Free energy of the spin-½ Heisenberg antiferromagnet on the NbO net with two types of bond at T = 5

The infinite NbO net has sites A, B and C in each cell (x,y,z). With a bare letter meaning cell 0, the bonds of type 1 are the translates of A–B, A–B(−1,−1,0), A–C, A–C(−1,0,−1) and B–C(0,1,0); those of type 2 are the translates of B–C(0,0,−1). Each site has Pauli matrices σ = (X, Y, Z), and H is the sum of σᵢ·σⱼ over bonds of type 1 and (1/2) σᵢ·σⱼ over bonds of type 2. Bound f = −T ln tr e^(−H/T) per site.

Bounds are rounded outwards (lower ones down, upper ones up). Gaps and their scale Δ come from the printed numbers, and Δ is rounded up.

Cover the lattice with copies of a tile of N sites. The product of their Gibbs states gives Nf ≤ −T ln tr e^(−H_tile/T) + ⟨cut bonds⟩ (Gibbs–Bogoliubov). For a lower bound, put bonds related by H's symmetries in one class, and divide each coupling in the tile by the share of its class that the tiles keep. H is then the mean of that tiling's symmetric images, and as f is concave in H, Nf is at least the scaled tile's free energy.

The tile 1 = A, 2 = B, 3 = C(0,1,0) has these levels.
total spin 1/2: −4, 0
total spin 3/2: 2
The trace is 2e^(4/5) + 2 + 4e^(−2/5) ≈ 9.132, and the cut bonds average zero, so f ≤ −3.6863. It lacks a class of bond, and so gives no lower bound.

The tile 1 = C(0,0,−1), 2 = B(0,−1,0), 3 = A, 4 = B, 5 = C, 6 = A(1,0,0), repeated by (2,0,0), (1,1,0) and (1,0,1), has these levels.
total spin 0: the characteristic polynomial has the factor 16E⁴ + 224E³ + 376E² − 2600E − 3159, and the levels are −10.425, −5.462, −5/2, −1.144, 3.031
total spin 1: −8.021, −5.254, −9/2, −3.888, −3.048, 0.373, 1.823, 2.802, 3.213
total spin 2: the characteristic polynomial has the factor 8E³ − 20E² − 58E + 41, and the levels are −2.104, −1/2, 0.610, 7/2, 3.994
total spin 3: 11/2
With them unrounded, the trace is e^(2.08) + 3e^(1.60) + e^(1.09) + 3e^(1.05) + 3e^(9/10) + … ≈ 90.195, so f ≤ −3.7516. Scaling 1–4, 3–4, 2–5, 3–5, 1–6, 2–6 by 2 makes the trace e^(4.17) + 3e^(3.21) + e^(2.18) + 3e^(2.10) + 3e^(9/5) + … ≈ 249.96, so f ≥ −4.6011.

These are the bounds from the tiles found to keep the most squared coupling, with times that leave out that search.
N | bonds kept | f ≥ | f ≤ | time
3 | 2 of 6 | – | −3.6863 | 0.01 s
6 | 6 of 12 | −4.6011 | −3.7516 | 0.02 s
9 | 10 of 18 | −4.4339 | −3.7988 | 0.07 s
12 | 14 of 24 | −4.3867 | −3.8225 | 3 s

Now order the sites by z, then y, then x, then letter. Give each a shield, a few earlier sites, and let h be its bonds to earlier sites. By strong subadditivity, f is at least the mean over sites of ⟨h⟩ − T[S(site and shield) − S(shield)]. Each term alone is at least −T ln λmax(R), where R is e^(−h/T) traced over the site.
A has the earlier neighbours B(−1,−1,0), C(−1,0,−1), and R has eigenvalues 2.000, 2.377 (×3). Its shield then grows by B(0,−1,0), C(0,0,−1), C(0,1,−1), B(−1,0,0).
B has the earlier neighbours A, C(0,0,−1), and R has eigenvalues 2.037, 2.218 (×3). Its shield then grows by C(0,1,−1), B(−1,0,0), C(−1,1,−1), C(1,1,−1).
C has the earlier neighbours A, B(0,−1,0), and R has eigenvalues 2.000, 2.377 (×3). Its shield then grows by C(−1,0,0), C(0,−1,0), C(−1,−1,0), B.
So −(5/3) ln(2.377 × 2.218 × 2.377) gives f ≥ −4.22. The Markov entropy decomposition instead minimizes that mean over density matrices that agree wherever their images under H's symmetries overlap, with shields grown to k sites. Its gap to the best tiling's f ≤ −3.8225 is given relative to Δ = 0.577, the most that the best lower bound lets f lie below −T ln 2.
k | unknown averages | f ≥ | gap/Δ | time
2 | 6 | −4.2042 | 66% | 0.2 s
3 | 22 | −4.0815 | 45% | 0.2 s
4 | 74 | −4.0578 | 41% | 0.5 s
5 | 286 | −4.0475 | 39% | 2 s
6 | 1073 | −4.0423 | 38% | 18 s

These are some uncertified averages in the density matrices that attain those bounds, with a dash where none of them holds the sites.
average | k = 2 | k = 3 | k = 6
⟨XX⟩ on A, B | −0.279 | −0.238 | −0.226
⟨XX⟩ on B, C(0,1,0) | −0.282 | −0.237 | −0.228
⟨XX⟩ on B, C(0,0,−1) | −0.200 | −0.188 | −0.105
⟨ZZ⟩ on A, B(0,−1,0) | 0.333 | 0.087 | 0.047
⟨ZZ⟩ on B(−1,−1,0), C(−1,0,−1) | 0.333 | 0.071 | 0.045
⟨ZZ⟩ on B(−1,−1,0), B(0,−1,0) | – | −0.053 | −0.023
⟨ZZ⟩ on C(−1,0,−1), B(0,−1,0) | – | −0.257 | −0.030
⟨ZZ⟩ on A, C(0,0,−1) | 0.311 | 0.314 | 0.027
⟨ZZ⟩ on A, C(0,1,−1) | – | −0.162 | −0.029

For comparison, the high-temperature series −T ln 2 − (21/8)T⁻¹ − (41/24)T⁻² + (315/64)T⁻³ is no bound. It is set beside the bounds on f here.
T | k = 4 ≥ | tiles ≤ | series
20 | −13.999 | −13.948 | −13.998
10 | −7.212 | −7.105 | −7.206
5 | −4.058 | −3.822 | −4.020
5/2 | −2.968 | −2.421 | −2.741
5/4 | −2.954 | −1.988 | −1.540